A parabolic quantum dot with Dresselhaus coupling in a magnetic field

An electron in the continuum plane has H = ½π² + 18r² + (1/3)(σ_xπ_x − σ_yπ_y) − 0.25σ_z, with π = p + 1.75(−y, x) for a field B = 3.5, Pauli matrices σ and ħ = m = e = 1. Enclose E, the second level with J = L_z − σ_z/2 = −5/2.

Bounds, including intermediate ones, are rounded outwards (lower ones down, upper ones up). Relative gaps and percentages come from the printed numbers.

The Fock–Darwin frequencies are Ω = √(36 + 3.0625) = 6.25 and Ω ± B/2 = 8 and 4.5. With n₊ and n₋ circular quanta, L_z = n₊ − n₋ and the energy is 6.25 + 8n₊ + 4.5n₋ − 0.25σ_z. The coupling raises n₊ while turning ↓ to ↑, with the squared element (1/3·8)²(n₊ + 1)/6.25 = (256/225)(n₊ + 1), and raises n₋ while turning ↑ to ↓, with 0.36(n₋ + 1). The sector is a chain with energies aᵢ and bonds bᵢ from i to i + 1:
i | n₊, n₋, spin | aᵢ | bᵢ²
0 | 0, 2, ↑ | 15 | 1.08
1 | 0, 3, ↓ | 20 | 256/225
2 | 1, 3, ↑ | 27.5 | 1.44
3 | 1, 4, ↓ | 32.5 | 512/225
4 | 2, 4, ↑ | 40 | 1.8
5 | 2, 5, ↓ | 45 | 256/75
6 | 3, 5, ↑ | 52.5 | 2.16

Cutting the chain gives upper bounds. For lower bounds, Cauchy–Schwarz trades each bond b of the tail for shifts −w and −b²/w of its two sites. If the tail then stays above ε, there are at most as many levels below ε as negative pivots dᵢ = aᵢ − ε − bᵢ²/dᵢ₊₁.

Keep 3 sites, with w = 0.12 from b₂ on. Site 3 becomes 32.5 − 0.12 − 1.44/0.12 ≥ 20.3800, and site 4 becomes 40 − 0.12 − (512/225)/0.12 ≥ 20.9170. Every two sites these rise by 9.5 and 3.0. At ε = 20.0581:
  d₂ = 7.4419 − 0.12 ≈ 7.3219
  d₁ = −0.0581 − (256/225)/7.3219 ≈ −0.21349379
  d₀ = −5.0581 + 1.08/0.21349379 ≈ 0.00060
With one negative pivot, E ≥ 20.0581. The plain cut at ε = 20.0605 has
  d₂ = 7.4395
  d₁ = −0.0605 − (256/225)/7.4395 ≈ −0.2134374
  d₀ = −5.0605 + 1.08/0.2134374 ≈ −0.00047
With two negative pivots, E ≤ 20.0605.

Keep 5 sites, with w alternating between 0.073 and 0.11 from b₄ on. Site 5 becomes 45 − 0.11 − 1.8/0.073 ≥ 20.232465753, and site 6 becomes 52.5 − 0.073 − (256/75)/0.11 ≥ 21.396696969. Every two sites these rise by 7.6 and 2.2. At ε = 20.058187179:
  d₄ = 19.941812821 − 0.073 ≈ 19.8688128
  d₃ = 12.441812821 − (512/225)/19.8688128 ≈ 12.327283806
  d₂ = 7.441812821 − 1.44/12.327283806 ≈ 7.3249987667
  d₁ = −0.058187179 − (256/225)/7.3249987667 ≈ −0.21351522942
  d₀ = −5.058187179 + 1.08/0.21351522942 ≈ 0.000000019
With one negative pivot, E ≥ 20.058187179. The plain cut at ε = 20.058187259 has
  d₄ = 19.941812741
  d₃ = 12.441812741 − (512/225)/19.94181274 ≈ 12.3277029765
  d₂ = 7.441812741 − 1.44/12.3277029765 ≈ 7.32500265864
  d₁ = −0.058187259 − (256/225)/7.32500265864 ≈ −0.213515226893
  d₀ = −5.058187259 + 1.08/0.213515226893 ≈ −0.0000000013
With two negative pivots, E ≤ 20.058187259.

In exact arithmetic, with gaps relative to the oscillator energy 6.25:
sites | first w | lower | upper | relative gap | seconds
2 | 0.16 | 20.05 | 20.21 | 0.026 | 0.04
3 | 0.12 | 20.0581 | 20.0605 | 3.8e-4 | 0.04
4 | 0.12 | 20.058186 | 20.058209 | 3.7e-6 | 0.04
5 | 0.073 | 20.058187179 | 20.058187259 | 1.3e-8 | 0.04

The eigenstate's weights on sites 0 to 4 are about 0.0397, 0.9402, 0.0199, 1.9e-4 and 1.1e-6 (uncertified). They give ⟨σ_z⟩ ≈ −0.881. Second-order perturbation theory from site 1 gives 20 + 1.08/5 − (256/225)/7.5 ≈ 20.06430, which is above the best upper bound by 0.098% of 6.25.

The lowest level at six values of J:
J | without the coupling | lower | upper
3/2 | 14.5 | 14.20693 | 14.20694
1/2 | 6.5 | 6.35069 | 6.35070
−1/2 | 6 | 5.92773 | 5.92774
−3/2 | 10.5 | 10.35748 | 10.35749
−5/2 | 15 | 14.78909 | 14.78910
−7/2 | 19.5 | 19.22242 | 19.22243
Of these, J = −1/2 is the lowest. Any other J has n₊ ≥ 2 or n₋ ≥ 4, so its quanta carry at least 16. Completing squares with a share 0.1 of that energy absorbs the coupling, and leaves at least 6.25 + 0.9·16 + min(0.25 − (32/225)/0.1, −0.25 − 0.08/0.1) ≥ 19.477, so J = −1/2 is the ground state.